Lowest energy at 4 flux quanta per cell in a hexagonal lattice with plane group p31m

A spinless charge in the infinite plane has H = (−i∇ − A)² + V, with

V = 0.1 C₁ + 0.2 C₂ + 0.1 C₃
C₁ = cos(2x − y) + cos(x − 2y) + cos(x + y)
C₂ = sin(2x − y) − sin(x − 2y) − sin(x + y)
C₃ = cos 2x + cos 2y + cos(2x − 2y)

The coordinates are the phases bᵢ·r of the cell's reciprocal basis, so ∇² = ∂x² + ∂x∂y + ∂y², with energies in units of ħ²b₁²/2m. Reciprocal vectors G = (h, j) have integer entries, and |G|² = h² + hj + j². Lengths are in units of 1/b₁. The field B = curl A is uniform, and B times the cell's area is 2π × 4. Bound the bottom E₀ of the spectrum.

Bounds are rounded outwards (lower ones down, upper ones up) unless marked ≈, and the factors exp(−X/2) and √(1 − exp(−X)) below are rounded up. Percentages come from the printed numbers.

The cell's area is 4π²/√0.75, so B ≈ 0.551328895, and without V the Landau levels are (2n + 1)B. Term by term V ≥ −(0.1×3 + 0.2×3 + 0.1×3) = −1.2, and subdividing the cell proves V ≥ v = −0.703. Hence E₀ ≥ B + v ≥ −0.152. By the diamagnetic inequality, E₀ is also at least its value with no field, which plane waves put above −0.031. To mix the two, let K = (−i∇ − A)² ≥ B and write H = 0.7K + (0.3K + V). The bracket is at least the bottom of −0.3∇² + V, which plane waves put above −0.111. So E₀ ≥ 0.7B − 0.111 ≥ 0.274, better than either.

Let P project on the lowest Landau level. It turns a wave exp(iG·r) into exp(−X/2) times a unitary, with X = |G|²/2B. These are the waves of V and V²:

wave | G² | sum of coefficients' sizes ≤ | X | exp(−X/2) ≤
C₁ | 3 | 3 | 2.72 | 0.257
C₂ | 3 | 3 | 2.72 | 0.257
C₃ | 4 | 3 | 3.628 | 0.164
C₄ = cos x + cos y + cos(x − y) | 1 | 3 | 0.907 | 0.636
C₅ = cos(3x − 2y) + cos(3x − y) + cos(2x − 3y) + cos(2x + y) + cos(x − 3y) + cos(x + 2y) | 7 | 6 | 6.35 | 0.042
C₆ = sin(3x − 2y) + sin(3x − y) − sin(2x − 3y) − sin(2x + y) − sin(x − 3y) − sin(x + 2y) | 7 | 6 | 6.35 | 0.042
C₇ = cos 3x + cos 3y + cos(3x − 3y) | 9 | 3 | 8.16 | 0.017
C₈ = cos(4x − 2y) + cos(2x − 4y) + cos(2x + 2y) | 12 | 3 | 10.9 | 0.005
C₉ = sin(4x − 2y) − sin(2x − 4y) − sin(2x + 2y) | 12 | 3 | 10.9 | 0.005
C₁₀ = cos(4x − 3y) + cos(4x − y) + cos(3x − 4y) + cos(3x + y) + cos(x − 4y) + cos(x + 3y) | 13 | 6 | 11.8 | 0.003
C₁₁ = sin(4x − 3y) + sin(4x − y) − sin(3x − 4y) − sin(3x + y) − sin(x − 4y) − sin(x + 3y) | 13 | 6 | 11.8 | 0.003
C₁₂ = cos 4x + cos 4y + cos(4x − 4y) | 16 | 3 | 14.5 | 0.001

So ‖PVP‖ ≤ 0.3×0.257 + 0.6×0.257 + 0.3×0.164 = 0.2805. Each wave leaks out of the level with amplitude √(1 − exp(−X)), so the squared coupling to higher levels is at most (0.3×0.967 + 0.6×0.967 + 0.3×0.987)² ≤ 1.361. It's also at most ‖PV²P‖, and
V² = 0.09 − 0.03 C₁ − 0.04 C₂ + 0.01 C₃ + 0.02 C₄ + 0.01 C₅ − 0.02 C₆ + 0.05 C₇ − 0.005 C₈ + 0.02 C₉ + 0.01 C₁₀ + 0.02 C₁₁ + 0.005 C₁₂
makes that at most 0.09 + 0.09×0.257 + 0.12×0.257 + 0.03×0.164 + 0.06×0.636 + 0.06×0.042 + 0.12×0.042 + 0.15×0.017 + 0.015×0.005 + 0.06×0.005 + 0.06×0.003 + 0.12×0.003 + 0.015×0.001 ≤ 0.199. The two blocks of H are at least B − 0.2805 ≥ 0.2708 and 3B + v ≥ 0.9509. The 2×2 matrix with that diagonal and squared coupling 0.199 gives E₀ ≥ 0.049, which is no improvement. From above, the level's Gaussian state damps each wave by exp(−X). Centred at (0, 2/3)π, where C₁ ≈ −1.50, C₂ ≈ −2.60 and C₃ ≈ 0, it gives E₀ ≤ 0.508.

The unitaries for (1, 0) and (0, 1) commute up to exp(±2πi × 1/4), so they reduce to 4×4 clock and shift matrices, times phases exp(iθ₁) and exp(iθ₂). Now let P keep N levels. At each θ, Ritz's method gives an upper bound. Any E < (2N + 1)B + v is a lower one if no eigenvalue falls below it on subtracting [PV²P − (PVP)²]/[(2N + 1)B + v − E] (Schur). The best state's energy is stationary in θ, so a grid of half-spacing δ misses it by at most ½Σ|V(G)|(|h| + |j|)²δ² ≈ 3.66δ², an allowance that the lower bounds include.

N | (2N + 1)B + v | E₀ ≥ | E₀ ≤ | width/(B − E₀) | allowance for θ | time
1 | 0.95 | 0.309 | 0.451 | 108% | 0.00077 | 1.5 s
2 | 2.05 | 0.396 | 0.445 | 37% | 0.00077 | 0.9 s
4 | 4.26 | 0.4179 | 0.4276 | 7.4% | 8.6×10⁻⁵ | 1.6 s
8 | 8.67 | 0.42007 | 0.42033 | 0.20% | 9.6×10⁻⁶ | 3.3 s
20 | 21.90 | 0.4201033 | 0.4201130 | 0.0074% | 9.6×10⁻⁶ | 12 s

So 0.4201033 ≤ E₀ ≤ 0.4201130, and the lattice lowers the energy by between 0.1312158 and 0.1312256. The lowest level's upper bound alone finds 76% of the proved 0.1312158. At other fields:

flux quanta | B | E₀ | B − E₀
0 | 0 | [−0.031, −0.030] | [0.030, 0.031]
2 | 0.2757 | [0.210, 0.214] | [0.061, 0.066]
4 | 0.551328895 | [0.4201033, 0.4201130] | [0.1312158, 0.1312256]
8 | 1.1027 | [0.878, 0.879] | [0.223, 0.225]